An electron around a charged core in a ring with a magnetic field: local-energy bounds

In effective atomic units, H = ½(−i∇ + A)² − 1/r acts in the 2D continuum region 1 < r < 2, with ψ = 0 on both walls. The vector potential A_φ = ½r describes a uniform field B = 1. States go as e^(imφ). Bound E, the lowest level with m = −2, from both sides. Levels are counted within that sector.

Bounds, including intermediate ones, are rounded outwards (lower ones down, upper ones up). Gaps and shortfalls come from the printed numbers.

Here ½(m/r + A_φ)² = 2/r² − 1 + 0.125r². Since −1/r − 1 + 0.125r² ≥ −1.875, and the lowest level without it is at least 5.803, E ≥ 3.928. The terms −1 + 0.125r² are at least −0.875. Removing the walls at r = 1 and 2 lowers every level, to the Coulomb level n = 2 + 1/2 = 5/2, so E ≥ −1²/(2·2.5²) − 0.875 = −0.9550. A share 0.12 of the kinetic energy holds −1/r above its level n = 5/2, −0.08/0.12. The other 0.88 sees the empty cavity, whose lowest level exceeds 5.803, so E ≥ 0.88·5.803 − 0.08/0.12 − 0.875 ≥ 3.564.

Put r = 1 + x and write the radial function as f(x). On 0 < x < 1,
  Hf = [−(4 + 8x + 4x²)f″ − (4 + 4x)f′ + (1 − 20x − 2x² + 4x³ + x⁴)f]/(8 + 16x + 8x²).
The boundary conditions are f(0) = 0 and f(1) = 0. If f > 0 inside, E lies between the extremes of the local energy e = Hf/f (Barta). For e to stay finite, f needs f″(0) = −f′(0) and f″(1) = −½f′(1).

For f = a₀ + a₁x + a₂x² + a₃x³ + a₄x⁴ that means a₀ = 0, a₁ + 2a₂ = 0, a₀ + a₁ + a₂ + a₃ + a₄ = 0 and a₁ + 6a₂ + 15a₃ + 28a₄ = 0, so f = 26x − 13x² − 32x³ + 19x⁴ = x(1 − x)(26 + 13x − 19x²). Then e = (1002 + 1685x + 885x² + 458x³ + 116x⁴ − 63x⁵ − 19x⁶)/(208 + 520x + 264x² − 200x³ − 152x⁴), which is least near x = 0.36 and greatest at x = 1, so 4.18 ≤ E ≤ 6.35.

Degree 7 allows:
  f = x(1 − x)(50 + 25x − 30x² − 31x³ + 27x⁴ − 5x⁵) = 50x − 25x² − 55x³ − x⁴ + 58x⁵ − 32x⁶ + 5x⁷,
  f′ = 50 − 50x − 165x² − 4x³ + 290x⁴ − 192x⁵ + 35x⁶,
  f″ = −50 − 330x − 12x² + 1160x³ − 960x⁴ + 210x⁵,
  (8 + 16x + 8x²)·Hf = 1770x + 2723x² − 2203x³ − 5187x⁴ + 1946x⁵ + 1353x⁶ − 510x⁷ + 195x⁸ − 80x⁹ − 12x¹⁰ + 5x¹¹,
  e = (1770 + 4493x + 2290x² − 2897x³ − 951x⁴ + 402x⁵ − 108x⁶ + 87x⁷ + 7x⁸ − 5x⁹)/(400 + 1000x + 560x² − 528x³ − 520x⁴ + 144x⁵ + 136x⁶ − 40x⁷).
Expand both polynomials in x^j(1 − x)^(9 − j):
j | numerator | denominator | ratio
0 | 1770 | 400 | 4.4250
1 | 20423 | 4600 | 4.4398
2 | 101954 | 22960 | 4.4405
3 | 287617 | 64992 | 4.4254
4 | 504385 | 114472 | 4.4062
5 | 569872 | 129624 | 4.3963
6 | 414488 | 94152 | 4.4023
7 | 186824 | 42272 | 4.4196
8 | 47232 | 10656 | 4.4324
9 | 5088 | 1152 | 4.4167
The denominators are positive, so f has no other zero and e is a weighted mean of the ratios. Rows 5 and 2, rounded outwards, prove 4.3963 ≤ E ≤ 4.4406. Subdivision sharpens that to 4.4082 ≤ E ≤ 4.4341, with e least near x = 0.56.

The next level in the sector is Δ ≈ 14.8 higher. Polynomials fitted to flatten e about a numerical solution's energy, checked exactly, give:
degree | lower | upper | gap/Δ | seconds
6 | 4.34 | 4.49 | 0.010 | 0.009
8 | 4.4144 | 4.4156 | 8.1e-5 | 0.01
10 | 4.41495 | 4.41510 | 1.0e-5 | 0.02
12 | 4.4150191 | 4.4150243 | 3.5e-7 | 0.02

At E ≈ 4.415 the eigenfunction's series begins x − 0.5x² − 1.10x³ + 0.00667x⁴ + 1.05x⁵, and f/50 begins x − 0.5x² − 1.1x³ − 0.02x⁴ + 1.16x⁵. The printed f of degree 7 has ⟨r⟩ ≈ 1.502, against 1.502 for the eigenfunction (both uncertified). Its bounds are 0.0018 Δ apart, while its mean energy is only 1.3e-7 Δ above E (from unrounded values). The comparison bounds fall short of the best upper bound by 0.033 Δ (potential's minimum), 0.36 Δ (free atom) and 0.058 Δ (shared kinetic energy).

The sector's lowest level of H + gr² is concave in g, with slope ⟨r²⟩. Local-energy bounds put it above 4.64355 at g = 0.1, above 4.18609 at g = −0.1 and below 4.41503 at g = 0. The two chords give 2.2852 ≤ ⟨r²⟩ ≤ 2.2894.